A Delsarte–Yudin test of 17 mutually unbiased bases in dimension 16 as a ground state of 1/(r² + 1) on ℂP¹⁵

N = 272 pure states of a system with 16 levels act as classical particles. Unit vectors x and y have the distance r = √(1 − |⟨x,y⟩|²). The energy E sums 1/(r² + 1) over all 36856 pairs, and E₀ is its minimum. The candidate is all 17 mutually unbiased bases that are known to exist here.

Bounds are rounded outwards (lower ones down, upper ones up).

A vector is orthogonal to the 15 others of its basis, and has squared overlap 1/16 with the 256 in other bases.

With t = |⟨x,y⟩|², a pair has f(t) = 1/(2 − t). The zonal polynomials of ℂP¹⁵ are P₁ = (16t − 1)/15, P₂ = (153t² − 34t + 1)/120, P₃ = (1140t³ − 513t² + 54t − 1)/680, … Decimals are calculated from unrounded values, and then rounded.
t | partners n | f | P₁ | P₂ | P₃
0 | 15 | 1/2 | −1/15 | 1/120 | −1/680
1/16 | 256 | 16/31 | 0 | −9/2048 | 133/139264
So E/N = ½ Σ n f = 8657/124. The candidate's structure factors S_k = 1 + Σ n P_k are S₁ = 0, S₂ = 0, S₃ = 665/544, so it's a 2-design. Any configuration's S_k are sums of squares, and for h = Σ c_k P_k,
2E/N = 272c₀ − h(1) + Σ n (f − h) + Σ_(k≥1) c_k S_k.
A bound needs h ≤ f and c₁, c₂, … ≥ 0.

Equality needs h to touch f at each of the candidate's values of t, tangentially except at 0. That takes degree 2, which the design's strength covers. The divided differences of f at 0, 1/16, 1/16 are
order 0: 1/2, 16/31, 16/31
order 1: 8/31, 256/961
order 2: 128/961
Newton's products expand as
t = 1/16 + (15/16) P₁
t(t − 1/16) = 15/4352 + (115/768) P₁ + (40/51) P₂
So h = 16879/32674 + (755/2883) P₁ + (5120/49011) P₂. The slack f − h = (128/961)t(t − 1/16)²/(2 − t) is nonnegative on [0, 1).

Hence E₀/N ≥ (272c₀ − h(1))/2 = (272 × 16879/32674 − 1697/1922)/2. Both slack sums vanish exactly on the candidate, so it is a ground state, and 69.814516 ≤ E₀/N ≤ 69.814517. Newton's products have no negative coefficient on P₁, P₂, …, so the proof works for every f with nonnegative derivatives: the candidate is universally optimal in Cohn and Kumar's sense.

Lower degrees give 69.8108 (degree 1, contacts at 0.059).